Interstitial ordering on the honeycomb lattice, with a hard core, V₆ and V₈

The infinite honeycomb lattice consists of the integer points (x, y) with x − y not divisible by 3, with metric R² = x² + xy + y². Each site has an occupation n = 0 or 1, and H = Σ V nᵢnⱼ, counting each pair once, with couplings labelled by symmetry class. No two particles may form a pair of class 1, 2, 3, 4 or 5. The particles model guest atoms in one gallery of prismatic sites, ignoring any lower symmetry of the host.

class | R² | example | pairs per site
1 | 1 | (1,0) to (0,1) | 3/2
2 | 3 | (2,0) to (0,1) | 3
3 | 4 | (−1,0) to (1,0) | 3/2
4 | 7 | (−2,0) to (0,1) | 3
5 | 9 | (−2,0) to (1,0) | 3
6 | 12 | (−2,0) to (0,2) | 3
8 | 16 | (−2,0) to (2,0) | 3/2

Bound the least energy per site E₀ at each filling θ from 0 to close packing, for (V₆, V₈) = (1, 1) and (8, 7).

With spatial averages θ = ⟨n⟩ and P = ⟨nᵢnⱼ⟩, the energy per site is E = 3V₆P₆ + (3/2)V₈P₈. An inequality that holds in every state of a small cluster can be averaged over all the cluster's symmetry images. That makes it a linear constraint on these moments in any configuration, periodic or not. Below, a, b, c, … are the values on a cluster's sites, in order, and brackets give the classes of their pairs. Coexisting domains of two structures attain the chord between their points (θ, E). Kanamori's method proves a chord to be E₀ by writing E minus the chord as a sum of nonnegative terms.

For (1, 1), E = 3P₆ + (3/2)P₈. A search of periodic cells suggests these structures, with moments (θ, P₆, P₈):
I: the empty lattice; (0, 0, 0); E = 0
II: particles only at (4,0), (0,1), with periods (3,3), (6,−6) (24-site cell); (1/12, 0, 0); E = 0
III: particles only at (−1,−2), (4,−1), (−5,0), (0,1), (6,2), (2,3), with periods (8,−4), (1,10) (56-site cell); (3/28, 1/21, 0); E = 1/7
IV: particles only at (1,0), with periods (2,2), (−2,4) (8-site 2×2 cell); (1/8, 1/8, 0); E = 3/8

Chord I–II is exact, as E = 3P₆ + (3/2)P₈ ≥ 0.
On the 12-site cluster a (0,−2), b (2,−2), c (0,−1), d (1,−1), e (−2,0), f (−1,0), g (1,0), k (2,0), l (−1,1), m (0,1), o (−2,2), p (0,2) [57 pairs excluded; ak, ao, be, bp, ep, ko in class 6; ap, bo, ek in 8], the integer N = a+b+c+d+e+f+g+k+l+m+o+p has ⟨N⟩ = 12θ and ⟨N²⟩ = 12θ + 12P₆ + 6P₈, so (N−1)(N−2) ≥ 0 gives L₁ = 1 − 12θ + 6P₆ + 3P₈ ≥ 0.
Chord II–III is exact, as E − (6θ − 1/2) = (1/2)L₁ ≥ 0.
On the 10-site cluster a (0,−1), b (1,−1), c (−2,0), d (−1,0), e (1,0), f (2,0), g (−1,1), k (0,1), l (−2,2), m (0,2) [ab, ac, ad, ae, af, ag, ak, al, am, bc, bd, be, bf, bg, bk, bl, bm, cd, ce, cg, ck, cl, de, df, dg, dk, dl, dm, ef, eg, ek, el, em, fg, fk, fm, gk, gl, gm, kl, km, lm excluded; cm, fl in 6; cf in 8], N = a+b+c+d+e+f+g+k+l+m has ⟨N⟩ = 10θ and ⟨N²⟩ = 10θ + 4P₆ + 2P₈, so (N−1)(N−2) ≥ 0 gives L₂ = 1 − 10θ + 2P₆ + P₈ ≥ 0.
Chord III–IV is not proved: E − (13θ − 23/18) = (1/9)L₁ + (7/6)L₂ ≥ 0 falls 1/36 short.
On (−2,0), (2,0), (0,2) [bc excluded; ac in 6; ab in 8], (b+c−a)(b+c−a−1) ≥ 0 gives L₃ = θ − P₆ − P₈ ≥ 0.
Also 1/8 − θ = (1/8)L₂ + (1/4)L₃ + (1/8)P₈, so IV is close-packed.

So at chemical potential μ the ground state has θ = 1/12 for 0 < μ < 6. This leaves out the structures next to an unproved chord. A linear program at fixed θ also bounds E₀, starting from the range that the one-site moment leaves each term alone (Fréchet's inequalities). The table gives its bound at the θ of II, III and IV as larger clusters are admitted, and the worst gap there, relative to |E| = 3/8 of IV.

θ | 1/12 | 3/28 | 1/8 | gap
each term alone (Fréchet) | 0 | 0 | 0 | 100%
plus L on ≤ 3 sites | 0 | 0 | 0 | 100%
plus L on ≤ 10 sites | 0 | 3/28 | 3/8 | 9.5%
plus L on ≤ 12 sites | 0 | 1/7 | 3/8 | 0

For (8, 7), E = 24P₆ + (21/2)P₈. The candidates are:
I: θ = 0, E = 0
II: θ = 1/12, E = 0
V: particles only where 4x − y ≡ 1, 17 mod 33 (22-site cell); (1/11, 0, 1/33); E = 7/22
VI: particles only at (−1,−2), (4,0), (0,1), (−4,3), (2,4), (−2,5), with periods (−6,9), (7,4) (58-site cell); (3/29, 1/29, 1/87); E = 55/58
III: θ = 3/28, E = 8/7
IV: θ = 1/8, E = 3

Chord I–II is exact, as E = 24P₆ + (21/2)P₈ ≥ 0.
Chord II–V is exact, as E − (42θ − 7/2) = (7/2)L₁ + 3P₆ ≥ 0.
On a (2,−2), b (3,−2), c (0,−1), d (1,−1), e (3,−1), f (4,−1), g (1,0), k (2,0), l (4,0), m (−1,1), o (0,1), p (2,1), r (3,1), s (0,2), t (1,2), u (3,2), v (1,3), add these lines, whose means follow the arrows:
  −(d + e + g + k + m + o + p + r + s + t + v) → −11θ
  dr + em + ev + mv → 4P₆
  dv + mr − (bu + cf) → 0, in class 8
  cv + mu − (au + cl) → 0, in a further class 10, with R² = 21
Over 60 allowed states the least sum is −1, so L₄ = 1 − 11θ + 4P₆ ≥ 0.
Chord V–VI is exact, as E − ((201/4)θ − 17/4) = (7/2)L₁ + (3/4)L₄ ≥ 0.
Chord VI–III is not proved: E − ((158/3)θ − 122/27) = (727/216)L₁ + (29/72)L₂ + (3/4)L₄ ≥ 0 falls 1/54 short.
Chord III–IV is not proved: E − (104θ − 92/9) = (37/72)L₁ + (215/24)L₂ + (3/4)L₄ ≥ 0 falls 2/9 short, at moments (1/9, 1/18, 0) for which no structure was found.
So θ = 1/12 for 0 < μ < 42 and θ = 1/11 for 42 < μ < 201/4. This leaves out the structures next to an unproved chord. At θ = 1/8 the linear program's bound, with Fréchet's inequalities always kept, drops from 3 to 9/4 without L₂ and 93/32 without L₃. No other single L matters there.

The searches whose results were kept took 2 s.